12 repelling beads joined by 11 springs into a tree

Classical beads a to l move in three dimensions. Each of the springs ab, bc, bk, bl, cd, cj, de, ef, eg, eh, ei has the energy r²/2, and each of the 66 pairs of beads adds 1/r, r being their distance. Springs can cross. Enclose the lowest energy E₀.

Bounds are rounded outwards (lower ones down, upper ones up), the best c down, and energies in other dimensions up. Unless stated otherwise, gaps come from the printed bounds, and shares of the gap are rounded so that they add up.

For any w > 0, 1/r ≥ m(w) − wr²/2 with m = (3/2)w^(1/3), and equality at w = 1/r³. Giving each pair a weight w leaves Σ m(w) plus a quadratic form in the positions, with the matrix Ω = L − L(w), where L is the springs' graph Laplacian and L(w) that of the weights. So Ω ⪰ 0 proves E₀ ≥ Σ m(w).

Equal weights. The degrees are 1, 4, 3, 2, 5, 1, 1, 1, 1, 1, 1, 1, and det(λ − L) = λ(λ − 1)⁵(λ⁶ − 17λ⁵ + 105λ⁴ − 285λ³ + 327λ² − 131λ + 12). Its lowest nonzero root, 0.1283, must cover the eigenvalue 12w of L(w), so w = 0.01069 (rounded down) and E₀ ≥ 21.80.

Paths. There are 11, 20, 12, 11, 12 pairs at graph distances D = 1, 2, 3, 4, 5. Try w = c/D³. By Cauchy–Schwarz a pair's r² is at most D times the sum of r² along a shortest path, so it loads each spring there by c/D², shared equally among such paths. The loads, divided by c, are
de: 1 + 5/4 + 6/9 + 11/16 + 12/25 = 4.0842
bc: 1 + 5/4 + 7/9 + 7/16 + 12/25 = 3.9453
cd: 1 + 3/4 + 9/9 + 11/16 + 12/25 = 3.9175
ef eg eh ei: 1 + 4/4 + 1/9 + 2/16 + 3/25 = 2.3561
ab bk bl: 1 + 3/4 + 2/9 + 1/16 + 4/25 = 2.1947
cj: 1 + 2/4 + 4/9 + 4/16 = 2.1944
Loads up to 1 keep Ω ⪰ 0, so c ≈ 0.2448. The unrounded c gives m ≈ 0.9384, 0.4692, 0.3128, 0.2346, 0.1877 and E₀ ≥ 28.29. Testing Ω directly allows c = 0.32, for 30.93.

Free weights. E is convex in the Gram matrix of the beads, so its minimum in 11 dimensions is easy to find, and its unrounded distances give the best w, here rounded down.
pairs | D | r | w | m | r in 3D
ab bk bl | 1 | 1.298 | 0.457 | 1.1554 | 1.29–1.30
bc | 1 | 1.800 | 0.171 | 0.8326 | 1.81
cd | 1 | 1.737 | 0.19 | 0.8623 | 1.74
cj | 1 | 1.207 | 0.568 | 1.2422 | 1.20
de | 1 | 1.816 | 0.166 | 0.8244 | 1.82
ef eg eh ei | 1 | 1.341 | 0.414 | 1.1180 | 1.34–1.36
ac ck cl | 2 | 2.718 | 0.0497 | 0.5515 | 2.73
ak al kl | 2 | 1.909 | 0.143 | 0.7844 | 1.89–1.92
bd | 2 | 3.442 | 0.0245 | 0.4357 | 3.46
bj | 2 | 2.394 | 0.0728 | 0.6263 | 2.40
ce | 2 | 3.553 | 0.0223 | 0.4222 | 3.56
df dg dh di | 2 | 2.655 | 0.0534 | 0.5649 | 2.52–2.79
dj | 2 | 2.324 | 0.0796 | 0.6453 | 2.30
fg fh fi gh gi hi | 2 | 2.008 | 0.123 | 0.7460 | 1.77–2.58
ad dk dl | 3 | 4.259 | 0.0129 | 0.3518 | 4.09–4.37
aj jk jl | 3 | 3.201 | 0.0304 | 0.4681 | 3.01–3.59
be | 3 | 5.233 | 0.00697 | 0.2865 | 5.26
cf cg ch ci | 3 | 4.270 | 0.0128 | 0.3509 | 4.11–4.44
ej | 3 | 3.981 | 0.0158 | 0.3764 | 3.96
ae ek el | 4 | 5.997 | 0.00463 | 0.2500 | 5.76–6.16
bf bg bh bi | 4 | 5.895 | 0.00488 | 0.2544 | 5.75–6.21
fj gj hj ij | 4 | 4.658 | 0.00989 | 0.3220 | 4.48–5.08
af ag ah ai fk fl gk gl hk hl ik il | 5 | 6.633 | 0.00342 | 0.2260 | 6.18–7.04
Ω has the diagonal 0.146, 2.334, 1.848, 1.288, 3.119, 0.126, 0.126, 0.126, 0.126, 0.133, 0.146, 0.146, and exact elimination finds only the positive pivots 0.146, 0.310, 0.496, 0.381, 1.65, 0.002, 0.002, 0.002, 0.0005, 0.0007, 0.001. So E₀ ≥ 34.86. Weights of 14 digits (0.02 s) give 34.89, and with the best of 150 descents in 3D,
34.89 ≤ E₀ ≤ 35.04.

Relative to the upper bound, the gap is 38% with equal weights, 19% with paths, 12% with the best c and 0.43% with free weights. The relaxed optimum spans 7 dimensions (numerically), with Σx² = 87.7, 3.23, 2.02, 2.02, 2.02, 1.82, 1.82 along its principal axes. The trial has Σx² = 88.7, 7.38, 5.17. Of the gap, from unrounded values, 0.1% is the quadratic form Ω, and the tangents lose 99.9%, led by the rows of fg (78.1%), aj (6.8%) and af (4.3%). The best energies found in 1D (59.97) and in 2D (35.60) obey the same bound.